Gap of a valence-bond solid of spins 3/2, 1 and 2

An infinite chain repeats the sites A, B, C, D, E, F, of spins 3/2, 1, 3/2, 2, 2, 2. H = Σhᵢ has P(5/2) on AB, P(5/2) on BC, P(5/2) + P(7/2) on CD, P(3) + P(4) on DE, P(3) + P(4) on EF and P(5/2) + P(7/2) on FA, where P(J) projects two neighbours on total spin J. Bound the bulk gap Δ.

All bounds are rounded outwards (lower ones down, upper ones up). The percentage width comes from the printed bounds, as does the percentage after “at least”, which is rounded down.

The ground state Ω has n = 1, 1, 2, 2, 2, 2 spin-½ singlets on AB, BC, CD, DE, EF, FA, which caps J at 3/2, 3/2, 3/2, 2, 2, 3/2, and is unique by the AKLT argument. With x = Sᵢ·Sᵢ₊₁:
AB, BC: J = 1/2, 3/2, 5/2 has x = −5/2, −1, 3/2, so h = (2x + 5)(x + 1)/20
CD, FA: J = 1/2, 3/2, 5/2, 7/2 has x = −9/2, −3, −1/2, 3, so h = −(2x + 9)(x + 3)(x − 4)/90
DE, EF: J = 0, 1, 2, 3, 4 has x = −6, −5, −3, 0, 4, so h = −(x + 6)(x + 5)(x + 3)(3x − 14)/1260

Upper bounds. The single mode ΣuᵢSᵢᶻΩ is orthogonal to Ω. Sᵢᶻ raises a bond's total spin J by at most 1, so the bond costs K|uᵢ − uᵢ₊₁|², with K the product of the top J's probability, the mean squared matrix element and the first penalty. Correlations are ⟨SᵢᶻSⱼᶻ⟩ = (Sᵢ+1)(Sⱼ+1)/3 times −n/(n+2) for each bond between.
bond | J: probability | squared element | K | −n/(n+2)
AB | 1/2: 4/9, 3/2: 5/9 | 3/2 → 5/2: 3/10 | 1/6 | −1/3
BC | 1/2: 4/9, 3/2: 5/9 | 3/2 → 5/2: 3/10 | 1/6 | −1/3
CD | 1/2: 1/2, 3/2: 1/2 | 3/2 → 5/2: 7/10 | 7/20 | −1/2
DE | 0: 1/5, 1: 9/20, 2: 7/20 | 2 → 3: 4/5 | 7/25 | −1/2
EF | 0: 1/5, 1: 9/20, 2: 7/20 | 2 → 3: 4/5 | 7/25 | −1/2
FA | 1/2: 1/2, 3/2: 1/2 | 3/2 → 5/2: 7/10 | 7/20 | −1/2
For uᵢ = (−1)ⁱ a cell has energy 478/75 and squared norm 4648/143, so Δ ≤ 0.197. Multiplying uᵢ by 1, 1, 1, 1, 2, 1 on A, B, C, D, E, F changes these to 688/75 and 628/13, so Δ ≤ 0.190. Optimizing a plane wave that alters Ω's matrix-product tensors on 1, 2, 3 sites (27, 107, 395 parameters, 0.4 s) gives Δ ≤ 0.190, 0.158, 0.1546 at a phase per cell of 0. On 2 sites, waves with Sᶻ = 0, 1, 2 give 0.158, 0.158, 0.420.

On three sites the penalized spins of the two bonds overlap by 6j symbols. The lowest sectors of h₁ + h₂ with several states in which both bonds can be penalized:
sites | total spin | bond spins | overlaps | least nonzero level
ABC | 1 | 5/2 × 5/2 | [[1/10]] | 9/10
ABC | 2 | 5/2 × 5/2 | [[3/10]] | 7/10
ABC | 3 | 5/2 × 5/2 | [[3/5]] | 2/5
BCD | 3/2 | 5/2 × 5/2 | [[3/10]] | 7/10
BCD | 5/2 | 5/2 × 5/2,7/2 | [[6√14/35,1/√35]] | (E − 1)(25E² − 50E + 14) = 0, E = (5 − √11)/5
BCD | 7/2 | 5/2 × 5/2,7/2 | [[3√105/35,2√70/35]] | 1
CDE | 3/2 | 5/2,7/2 × 3 | [[3√21/35], [√7/35]] | 3/5
CDE | 5/2 | 5/2,7/2 × 3,4 | [[13√14/70,3√30/70], [3√42/70,√10/70]] | 875E⁴ − 3500E³ + 4710E² − 2420E + 336 = 0, E = 0.2156
CDE | 7/2 | 5/2,7/2 × 3,4 | [[2√105/35,4/7], [√70/14,√6/14]] | (E − 2)(35E² − 70E + 33) = 0, E = (35 − √70)/35
DEF | 2 | 3,4 × 3,4 | [[1/2,3√7/70], [3√7/70,1/70]] | (175E² − 260E + 84)(175E² − 440E + 264) = 0, E = (26 − 2√22)/35
DEF | 3 | 3,4 × 3,4 | [[7/10,√21/14], [√21/14,1/14]] | (35E² − 43E + 6)(35E² − 97E + 60) = 0, E = (43 − √1009)/70
DEF | 4 | 3,4 × 3,4 | [[1/2,√77/14], [√77/14,3/14]] | 5/7
FAB has the same least levels as BCD.
EFA has the same least levels as CDE.
Over all sectors, listed or not, the nonzero levels are at least 2/5 on ABC; 0.3366 on BCD and FAB; 0.2155 on CDE and EFA; 0.1605 on DEF. As H² ≥ Σ(hᵢ + hᵢ₊₁)² − Σhᵢ², and h² is at most its largest weight times h, H² ≥ γH holds with γ, set by DE, equal to 0.2155 + 0.1605 − 1, which is not positive.

Lower bounds. Let εₘ be the least nonzero level of m consecutive terms with open ends. Terms more than 1 apart commute, so their products are ≥ 0, and ‖h‖ ≤ 1. Squaring the block and adding its translates, as Knabe did, then gives Δ ≥ (mεₘ − 1)/(m − 1), which no length below makes positive. Gosset and Mozgunov's weights j(m + 1 − j) on the terms give (35/32)(ε₅ − 1/7) at m = 5. More flexibly, a semidefinite program makes Σᵢⱼhᵢhⱼ/(m − |i − j|) − γΣhᵢ/m + Y⊗1 − 1⊗Y ≥ 0 on the block, where Y acts on the excited states of m − 1 terms, within each total spin. Over all translates Y cancels and only distant products are missing, so H² ≥ γH and Δ ≥ γ.
m | largest matrix | εₘ ≥ | its total spin and sites | Gosset–Mozgunov | unknowns in Y | γ | seconds
2 | 5 | 0.1605 | 3, DEF | none | 10 | fails (≈ −0.47) | 0.05
3 | 15 | 0.1640 | 3/2, CDEF | none | 125 | 0.0640 | 0.3
4 | 52 | 0.1616 | 2, CDEFA | none | 1524 | 0.1456 | 2
5 | 147 | 0.1651 | 1, BCDEFA | 0.0243 | – | not run | 0.3

What mattered at m = 4. Each version of that inequality is limited by a worst block state (uncertified), whose products at distance 0, 1, … add up to about the best γ, in units of its energy. With Y = 0 it has 16, 34, 34, 16% of its energy on successive terms, whereas Y forces equal shares, on average over where the block starts.
version | % of its energy in the leading parts of h | products by distance | γ
Y = 0 | DE(3): 32.5, EF(3): 32.5, CD(5/2): 15.0, FA(5/2): 15.0, the rest: 5.0 | 1.000, −1.206, 0.149, 0.005 | none
no products beyond distance 1 | DE(3): 25, EF(3): 25, CD(5/2): 15, FA(5/2): 15, the rest: 20 | 1.000, −1.115 | none
full | DE(3): 27.5, EF(3): 27.5, CD(5/2): 14.9, FA(5/2): 14.9, the rest: 15.2 | 1.000, −0.986, 0.127, 0.005 | 0.1456

So 0.1456 ≤ Δ ≤ 0.1546, a width of 5.8% of the upper bound. The bound from the best explicit u above is too high by at least 22%.